Casimir inequalities for the spin-(1, ½, ½) Heisenberg bond-alternating diamond chain

Each cell n ∈ ℤ has spins aₙ, bₙ and cₙ of lengths 1, ½ and ½ (ħ = 1), and

H = Σₙ [2 (aₙ·bₙ + aₙ·cₙ) + 3 (bₙ·aₙ₊₁ + cₙ·aₙ₊₁) + bₙ·cₙ].

Bound the ground-state energy per cell, e, in exact rationals by adding angular momenta.

Bounds and percentage ranges are rounded outwards (lower ends down, upper ends up), but a fraction's decimal after ≈ is rounded to the nearest. The gap and percentages come from the printed bounds.

Averaged over n, let x = ⟨aₙ·bₙ + aₙ·cₙ⟩/2, y = ⟨bₙ·aₙ₊₁ + cₙ·aₙ₊₁⟩/2 and z = ⟨bₙ·cₙ⟩, so that e = 4x + 6y + z. A block here is two groups of spins, with one coupling inside each and one between them. The pairs in a group of total length A add up to [A(A + 1) − Σs(s + 1)]/2, and groups of lengths A ≥ B have a scalar product in [−B(A + 1), AB]. A block's lowest level, averaged over its images under the lattice's symmetries, is a linear inequality on the means, and a linear program combines these.

Single bonds give x ≥ −1, y ≥ −1 and z ≥ −3/4, so e ≥ −4 − 6 − 3/4 = −43/4 = −10.75.

Blocks of three spins:
- b₁·(a₁ + a₂) ≥ −½×(2 + 1), so x + y ≥ −3/2 (the last optimum had −2).
- With b₁ + c₁ of length 0 or 1, a₂·(b₁ + c₁) + 2 b₁·c₁ is at least 0 − 3/2 = −3/2 or −2 + 1/2 = −3/2, so y + z ≥ −3/4 (was −7/4).
Then e = 4(x + y) + y + (y + z) ≥ −6 − 1 − 3/4 = −31/4 = −7.75. An optimal point is x = −1/2, y = −1, z = 1/4. Such blocks of four, five or six gain nothing in x, y and z alone.

All two-group blocks of up to six among seven consecutive spins (ordered a₁, b₁, c₁, a₂, …), with 11 unknowns, stay at −31/4.

From above, take products of blocks in which two groups at full length are coupled to their least total spin. The projection theorem gives the moments, and a bond between blocks has their product. Periods of 1, 2 and 3 cells were searched.
- Single spins, repeated every cell: point a₁ up and b₁, c₁ down. Then x = −1/2, y = −1/2 and z = 1/4, so e ≤ −19/4 = −4.75.
- Pairs, repeated every cell: couple a₂ with c₁ to total spin ½, pointing up, so that ⟨c₁·a₂⟩ = −1, ⟨aᶻ₂⟩ = 2/3 and ⟨cᶻ₁⟩ = −1/6; point b₁ down. Then x = (−1/3 − 1/9)/2 = −2/9, y = (−1 − 1/3)/2 = −2/3 and z = 1/12, so e ≤ −173/36 ≈ −4.8056.
- Up to five spins, repeated every cell: couple b₁ + c₁ (spin 1) with a₂ to a singlet, so that, for example, ⟨b₁·a₂⟩ = −1. Then x = 0, y = −1 and z = 1/4, so e ≤ −23/4 = −5.75.

Numerically, weighted clusters of 10 spins certify e ≥ −6.933 (0.5 s for the best cluster tried), and a matrix-product state of bond dimension 32 certifies e ≤ −6.831 (0.9 s). The gap between the rational bounds −31/4 and −23/4 is 2.00, about 29% of |e| ≈ 6.831. By the numerical bounds, the rational lower bound's own error is 40 to 46% of that gap.

The matrix-product state has x = −0.609, y = −0.774 and z = 0.250 (uncertified). Its excess over −31/4 is the sum of each inequality's slack times its multiplier:

inequality | slack | multiplier | product
x + y ≥ −3/2 | 0.117 | 4 | 0.468
y ≥ −1 | 0.226 | 1 | 0.226
y + z ≥ −3/4 | 0.226 | 1 | 0.226

These products, from the rounded means, add up to 0.920.

With coupling J on the z bonds, e = 4x + 6y + Jz. Other blocks then matter too:
- With b₁ + c₁ of length 0 or 1, (a₁ + a₂)·(b₁ + c₁) + 3 b₁·c₁ is at least 0 − 9/4 = −9/4 or −3 + 3/4 = −9/4, so 2x + 2y + 3z ≥ −9/4.
- With b₁ + c₁ of length 0 or 1, a₁·(b₁ + c₁) + 2 b₁·c₁ is at least 0 − 3/2 = −3/2 or −2 + 1/2 = −3/2, so x + z ≥ −3/4.

J | optimal x, y, z | e ≥
0 to 8 | −1/2, −1, 1/4 | −8 + (1/4)J
8 to 12 | 0, 0, −3/4 | −(3/4)J